3 to 35 fermions held together by gravity

N identical fermions move in the three-dimensional continuum at zero total momentum, with H = Σpᵢ²/2m + Σv(rᵢⱼ) over all pairs and v(r) = −1/r. Units are ħ = m = 1. All have the same spin. Bound the bottom E of the spectrum for N = 3, 5, 9 and 35.

Bounds are rounded outwards (lower ones down, upper ones up), with each boson energy in the summary rounded up. Gaps come from the printed numbers.

Pairs. At zero total momentum H is the sum over pairs of ap² + v with a = 2/N (Hall–Post), so an even pair is above that operator's lowest even level, and an odd pair above its lowest odd one (0 if there is none). Here every pair is odd.
Stars. H is also half the sum, over each choice of a central particle, of the others moving independently around it in ap² + v with a = 1/(N − 1) (Lévy-Leblond). They must fill its levels by Pauli's rule. Let Fₙ be the sum of the lowest n states; labels such as 1p count the levels within a partial wave. A spin state with n particles then contributes [(N − n)Fₙ + nFₙ₋₁]/2.
Upper bounds come from determinants of oscillator orbitals, the lowest being exp(−r²/2s), filled in the order x, y, z, xx, xy, xz, yy, …. With Q quanta, their internal kinetic energy is (Q + (3/2)(N − 1))/2s, and their potential energy is a sum of Talmi integrals Iₖ, the means of v in the densities r²ᵏ exp(−r²/2s). As v is concave in r², any tangent α + λr² lies above it, and that solvable problem bounds E from the same side (envelope theory).

N = 3. At a = 2/3 the even and odd levels are −3/8 and −3/32. So E ≥ 3 × (−3/32) ≥ −0.282. At a = 1/2 the lowest states are at or above −1/2 (1s) and −1/8 (2s), so E ≥ 1.5 F₂ = 1.5 × (−5/8) ≥ −0.938. The determinant has Q = 2 and ⟨H⟩ = 2.5/s + 3I₁. At s = 9.82, I₀, I₁, … ≈ −0.2546, −0.1697, so ⟨H⟩ ≈ 0.255 − 0.509 and E ≤ −0.254. The tangent at r = 8.33 has α ≈ −0.18007 and λ ≈ 0.00086504, so E ≤ 3α + 5√(6λ) ≤ −0.179.

N = 5. At a = 2/5 the even and odd levels are −5/8 and −5/32. So E ≥ 10 × (−5/32) ≥ −1.563. At a = 1/4 the lowest states are at or above −1 (1s) and −1/4 (2s, 1p ×3), so E ≥ 2.5 F₄ = 2.5 × (−7/4) ≥ −4.375. The determinant has Q = 5 and ⟨H⟩ = 5.5/s + (81/8)I₁ − (11/4)I₂ + (21/8)I₃. At s = 4.52, I₀, I₁, … ≈ −0.3753, −0.2502, −0.2002, −0.1716, so ⟨H⟩ ≈ 1.217 − 2.433 and E ≤ −1.216. The tangent at r = 6.05 has α ≈ −0.2479 and λ ≈ 0.002258, so E ≤ 10α + 11√(10λ) ≤ −0.826.

N = 9. At a = 2/9 the even and odd levels are −9/8 and −9/32. So E ≥ 36 × (−9/32) ≥ −10.13. At a = 1/8 the lowest states are at or above −2 (1s), −1/2 (2s, 1p ×3) and −2/9 (3s, 2p ×3), so E ≥ 4.5 F₈ = 4.5 × (−14/3) ≥ −21.00. The determinant has Q = 13 and ⟨H⟩ = 12.5/s + (131/4)I₁ − 16I₂ + (77/4)I₃. At s = 2.01, I₀, I₁, … ≈ −0.5628, −0.3752, −0.3002, −0.2573, so ⟨H⟩ ≈ 6.219 − 12.438 and E ≤ −6.21. The tangent at r = 4.34 has α ≈ −0.3456 and λ ≈ 0.006116, so E ≤ 36α + 25√(18λ) ≤ −4.14.

N = 35. At a = 2/35 the even and odd levels are −35/8 and −35/32. So E ≥ 595 × (−35/32) ≥ −651. At a = 1/34 the lowest states are at or above −17/2 (1s), −17/8 (2s, 1p ×3), −17/18 (3s, 2p ×3, 1d ×5), −17/32 (4s, 3p ×3, 2d ×5, 1f ×7) and −17/50 (5s, 4p ×3), so E ≥ 17.5 F₃₄ = 17.5 × (−884/25) ≥ −619. The determinant has Q = 105 and ⟨H⟩ ≈ 78/s − 249.3/√s. At s = 0.392, ⟨H⟩ ≈ 199 − 398 and E ≤ −199. The tangent at r = 2.4 has α ≈ −0.6250 and λ ≈ 0.03617, so E ≤ 595α + 156√(70λ) ≤ −123.

Summary. The first bound puts every pair in the even level. The gap is between the best lower bound and the upper one, relative to the size of the lower bound.
N | no Pauli rule | parity | stars | upper bound | gap
3 | −1.125 | −0.282 | −0.938 | −0.254 | 9.9% (parity)
5 | −6.250 | −1.563 | −4.375 | −1.216 | 22% (parity)
9 | −40.50 | −10.13 | −21.00 | −6.21 | 39% (parity)
35 | −2604 | −651 | −619 | −199 | 68% (stars)
Subtracting the energy of a Gaussian state of as many bosons proves that antisymmetry costs at least −0.282 + 0.954 = 0.672 for N = 3, −1.563 + 5.305 = 3.742 for N = 5, −10.13 + 34.37 = 24.24 for N = 9 and −619 + 2209 = 1590 for N = 35.